When does the tail 1/r⁵ + 1/r¹⁰ outside a hard core first bind in two dimensions, |m| = 1? Pointwise and averaged bounds

Take H = −∇² − g v(r) (ħ = 1, mass ½) in the continuum in two dimensions, with v(r) = 1/r⁵ + 1/r¹⁰ outside a hard core at r = 1, where the wavefunction vanishes. Bound states with |m| = 1 appear at g = g₁, g₂, …. Write the radial function at zero energy as f/r, and bound g₁ by iterating from f₀ = 1 − 1/r. Compare the start 1 − 1/r², and the case of |m| = 2.

Bounds are rounded outwards (lower ones down, upper ones up), and Temple's parameter ρ is rounded down. Errors and gaps come from the printed numbers.

Let h = Gf be the bounded solution of −h″ + h′/r = v f with h(1) = 0. G has a positive kernel and eigenvalues 1/gⱼ, so g₁ lies between the extremes of f/Gf for any positive f (Collatz–Wielandt). Put fₙ₊₁ = Gfₙ.

v f₀ = 1/r⁵ − 1/r⁶ + 1/r¹⁰ − 1/r¹¹
f₁ = 217/7920 − 1/(15r³) + 1/(24r⁴) − 1/(80r⁸) + 1/(99r⁹)
f₀/f₁ has an interior minimum just above 20.8 at r ≈ 1.3, and has its maximum 1/(217/7920) = 7920/217 ≈ 36.498 at r = ∞. Then f₂, f₃ and f₄ are found in the same way, but not written out.

G is symmetric, so aᵢ₊ⱼ = ∫₁^∞ v fᵢ fⱼ dr/r depends only on i + j, and each aₖ/aₖ₊₁ is a Rayleigh quotient above g₁.
a₀ = 1/5 − 1/3 + 1/7 + 1/10 − 2/11 + 1/12 = 17/1540 ≈ 0.01103896
a₁ = 565973/1129728600 ≈ 0.0005009814, a₀/a₁ = 12471030/565973 ≈ 22.03467
a₂ ≈ 0.00002283758, a₁/a₂ ≈ 21.93671
a₃ ≈ 1.042038×10⁻⁶, a₂/a₃ ≈ 21.91626
a₄ ≈ 4.755697×10⁻⁸, a₃/a₄ ≈ 21.91136

Temple's inequality needs a number ρ ≤ g₂. Here Tr G = ∫₁^∞ r v (1 − 1/r²) dr/2 = 19/240 ≈ 0.079167, so g₁ ≤ a₁/a₂ ≤ 21.94 gives g₂ ≥ 1/(19/240 − 1/21.94) ≥ 29.7. With ρ = 29.7, g₁ ≥ (ρaₖ₊₁ − aₖ)/(ρaₖ₊₂ − aₖ₊₁) if the numerator is positive, and k = 0 gives about 0.00384019/0.000177295. The row for fₙ gives the extremes of fₙ₋₁/fₙ, and then Temple's lower and Rayleigh's upper bound from the unrounded moments up to a₂ₙ, each pair with its relative gap.

iterate | least ratio | greatest | gap/g₁ | Temple | Rayleigh | gap/g₁
f₁ | 20.8 | 36.5 | 72% | 21.65 | 21.937 | 1.3%
f₂ | 21.58 | 23.2 | 7.4% | 21.897 | 21.9114 | 0.066%
f₃ | 21.78 | 22.15 | 1.7% | 21.90881 | 21.90977 | 0.0044%
f₄ | 21.869 | 21.967 | 0.45% | 21.909576 | 21.9096473 | 0.00033%

A validated node count gives 21.90963778 < g₁ < 21.90963779, and g₂ ≈ 79.48. Measured from the middle of that interval, the last step divided the least ratio's error by 3.2 and Rayleigh's by 14. Knowing g₂ ≥ 79.4 would raise Temple's bound at f₂ to 21.90949, and cut its error from 0.058% to 0.00067%.

Starting instead from f₀ = 1 − 1/r²:
v f₀ = 1/r⁵ − 1/r⁷ + 1/r¹⁰ − 1/r¹²
f₁ = 71/1680 − 1/(15r³) + 1/(35r⁵) − 1/(80r⁸) + 1/(120r¹⁰)
f₀/f₁ has an interior minimum just above 21.38 at r ≈ 1.6, and has its maximum, from the slopes, 2/(31/420) = 840/31 ≈ 27.097 at r = 1.
v f₁ = 71/(1680r⁵) − 1/(15r⁸) + 17/(240r¹⁰) − 19/(240r¹³) + 31/(840r¹⁵) − 1/(80r¹⁸) + 1/(120r²⁰)
f₂ = 51343/26611200 − 71/(25200r³) + 1/(720r⁶) − 17/(19200r⁸) + 19/(34320r¹¹) − 31/(163800r¹³) + 1/(23040r¹⁶) − 1/(43200r¹⁸)
f₁/f₂ has an interior minimum just above 21.79 at r ≈ 1.9, and has its maximum, from the slopes, (31/420)/(2159/655200) = 48360/2159 ≈ 22.399 at r = 1.
a₀ = 1/5 − 2/7 + 1/9 + 1/10 − 1/6 + 1/14 = 19/630 ≈ 0.03015873
a₁ = 1179083/857656800 ≈ 0.001374773, a₀/a₁ = 1361360/62057 ≈ 21.93725
a₂ ≈ 0.000062733223, a₁/a₂ ≈ 21.91458
So a₁/a₂ gives g₁ ≤ 21.9146, an error of 0.023% instead of 0.12%, and f₁/f₂ lies between 21.79 and 22.40, a gap of 2.8% instead of 7.4%.

For |m| = 2, the radial function is f/r², −h″ + 3h′/r = v f with h(1) = 0, and aᵢ₊ⱼ = ∫₁^∞ v fᵢ fⱼ dr/r³. From f₀ = 1 − 1/r:
v f₀ = 1/r⁵ − 1/r⁶ + 1/r¹⁰ − 1/r¹¹
f₁ = 239/13104 − 1/(21r³) + 1/(32r⁴) − 1/(96r⁸) + 1/(117r⁹)
f₀/f₁ has an interior minimum just above 32.72 at r ≈ 1.4, and has its maximum 1/(239/13104) = 13104/239 ≈ 54.828 at r = ∞. Then f₂ is found in the same way, but not written out.
a₀ = 1/7 − 1/4 + 1/9 + 1/12 − 2/13 + 1/14 = 4/819 ≈ 0.004884005
a₁ = 645083/4459815360 ≈ 0.0001446434, a₀/a₁ = 21781760/645083 ≈ 33.76583
a₂ ≈ 4.2901755×10⁻⁶, a₁/a₂ ≈ 33.71504
a₃ ≈ 1.2727828×10⁻⁷, a₂/a₃ ≈ 33.70705
a₄ ≈ 3.7761618×10⁻⁹, a₃/a₄ ≈ 33.70573
Tr G² = 12571/12418560 ≈ 0.0010123 and g₁ ≤ a₁/a₂ ≤ 33.72 allow ρ = 86.7. Temple's quotient at f₂ is about (6.7448511×10⁻⁶)/(2.0011495×10⁻⁷), so the moments give 33.70488 ≤ g₁ ≤ 33.70573, while f₁/f₂ lies between 33.53 and 35.3. These gaps are 0.0025% and 5.3% of the node count's g₁ ≈ 33.705.